Matching powers in a factorization for a sextic potential on the half-line

(a) A particle on the half-line x > 0, with ψ(0) = 0, has H = −d²/dx² + V with V = 4x⁶ + 8x⁴ − 11x²/2 (ħ²/2m = 1). E₀ is its lowest energy. Choose the factorization so as to cancel as much of V as possible. Does it give E₀ exactly?
(b) As in (a), with V = 9x⁶ + 12x⁴ − 21x²/2.

Bounds are rounded outwards (lower ones down, upper ones up). Gaps and percentages come from the rounded numbers as printed.

(a) Writing ψ = xf(x) makes f a radial function in 3 dimensions, with ∇²f = f″ + 2f′/x and weight x².

For real W(x), integrating ‖f′ + Wf‖² by parts gives H = A†A + U, with A = d/dx + W and U = V + div W − W², where div W = W′ + 2W/x (it is enough to treat f that vanish near x = 0). As A†A ≥ 0, E₀ ≥ inf U, and a number lies under U if the difference can be written with no negative term. Take W = ax³ + bx, and cancel the coefficients in U of
  x⁶: 4 − a² = 0, take a = 2
  x⁴: 8 − 2ab = 8 − 4b = 0, so b = 2

With W = 2x³ + 2x,
  div W = 10x² + 6 and W² = 4x⁶ + 8x⁴ + 4x²
  U = x²/2 + 6
  U − 6 = x²/2 ≥ 0
so E₀ ≥ 6, though not with equality, as U isn't constant.

It pays to cancel less. For W = 59x³/30 + 31x/15,
  div W = 59x²/6 + 31/5 and W² = 3481x⁶/900 + 1829x⁴/225 + 961x²/225
  U = 119x⁶/900 − 29x⁴/225 + 14x²/225 + 31/5
  U − 31/5 = 119x⁶/900 − 29x⁴/225 + 14x²/225 = (119/900)x²(x² − 58/119)² + 11x²/357 ≥ 0
so E₀ ≥ 31/5 = 6.2.

Upper bound. The mean energy of any trial state is at least E₀. The state f = e^(−ax²/2) has ⟨xⁿ⁺²⟩/⟨xⁿ⟩ = (n + 3)/(2a), and kinetic energy 3a/2. So ⟨H⟩ = 3a/2 + 105/(2a³) + 30/a² − 33/(4a), which has a minimum near a = 3.65, and a = 4 gives E₀ ≤ 6 + 105/128 + 15/8 − 33/16 = 849/128 < 6.633.

A more flexible state does better. Take f = (1 + 2x²)φ with φ = e^(−21x²/8), so that f′/φ = −21x³/2 − 5x/4. Averaging over the normalized φ², ⟨xⁿ⁺²⟩/⟨xⁿ⟩ = 2(n + 3)/21, so ⟨x²⟩ = 2/7, ⟨x⁴⟩ = 20/147, ⟨x⁶⟩ = 40/441, ⟨x⁸⟩ = 80/1029 and ⟨x¹⁰⟩ = 1760/21609. Then
  norm = ⟨4x⁴ + 4x² + 1⟩ = 80/147 + 8/7 + 1 = 395/147
  kinetic = ⟨441x⁶/4 + 105x⁴/4 + 25x²/16⟩ = 10 + 25/7 + 25/56 = 785/56
  potential = ⟨16x¹⁰ + 48x⁸ + 14x⁶ − 14x⁴ − 11x²/2⟩ = 28160/21609 + 1280/343 + 80/63 − 40/21 − 11/7 = 61123/21609
and E₀ ≤ (785/56 + 61123/21609)/(395/147) < 6.270.

So 6.200 ≤ E₀ ≤ 6.270, a gap of 0.99% of the zero-point energy (7.05). Numerically (uncertified) E₀ ≈ 6.2230. On the same scale the lower bounds 6.000 and 6.200 miss it by 3.2% and 0.33%, and the upper bounds 6.633 and 6.270 by 5.8% and 0.67%.

(b) Take W = ax³ + bx, and cancel the coefficients in U of
  x⁶: 9 − a² = 0, take a = 3
  x⁴: 12 − 2ab = 12 − 6b = 0, so b = 2

With W = 3x³ + 2x,
  div W = 15x² + 6 and W² = 9x⁶ + 12x⁴ + 4x²
  U = x²/2 + 6
  U − 6 = x²/2 ≥ 0
so E₀ ≥ 6, though not with equality, as U isn't constant.

It pays to cancel less. For W = 89x³/30 + 31x/15,
  div W = 89x²/6 + 31/5 and W² = 7921x⁶/900 + 2759x⁴/225 + 961x²/225
  U = 179x⁶/900 − 59x⁴/225 + 14x²/225 + 31/5
  U − 37/6 = 179x⁶/900 − 59x⁴/225 + 14x²/225 + 1/30 = (x² − 3/4)²(179x²/900 + 13/360) + 13x²/2880 + 5/384 ≥ 0
so E₀ ≥ 37/6 > 6.166.

Upper bound. The state f = e^(−ax²/2) has ⟨xⁿ⁺²⟩/⟨xⁿ⟩ = (n + 3)/(2a), and kinetic energy 3a/2. So ⟨H⟩ = 3a/2 + 945/(8a³) + 45/a² − 63/(4a), which has a minimum near a = 4.17, and a = 4 gives E₀ ≤ 6 + 945/512 + 45/16 − 63/16 = 3441/512 < 6.721.

A more flexible state does better. Take f = (1 + 8x²/3)φ with φ = e^(−3x²), so that f′/φ = −16x³ − 2x/3. Averaging over the normalized φ², ⟨xⁿ⁺²⟩/⟨xⁿ⟩ = (n + 3)/12, so ⟨x²⟩ = 1/4, ⟨x⁴⟩ = 5/48, ⟨x⁶⟩ = 35/576, ⟨x⁸⟩ = 35/768 and ⟨x¹⁰⟩ = 385/9216. Then
  norm = ⟨64x⁴/9 + 16x²/3 + 1⟩ = 20/27 + 4/3 + 1 = 83/27
  kinetic = ⟨256x⁶ + 64x⁴/3 + 4x²/9⟩ = 140/9 + 20/9 + 1/9 = 161/9
  potential = ⟨64x¹⁰ + 400x⁸/3 − 5x⁶/3 − 44x⁴ − 21x²/2⟩ = 385/144 + 875/144 − 175/1728 − 55/12 − 21/8 = 2489/1728
and E₀ ≤ (161/9 + 2489/1728)/(83/27) = 33401/5312 < 6.288.

So 6.166 ≤ E₀ ≤ 6.288, a gap of 1.5% of the zero-point energy (8.03). Numerically (uncertified) E₀ ≈ 6.1983. On the same scale the lower bounds 6.000 and 6.166 miss it by 2.5% and 0.40%, and the upper bounds 6.721 and 6.288 by 6.5% and 1.1%.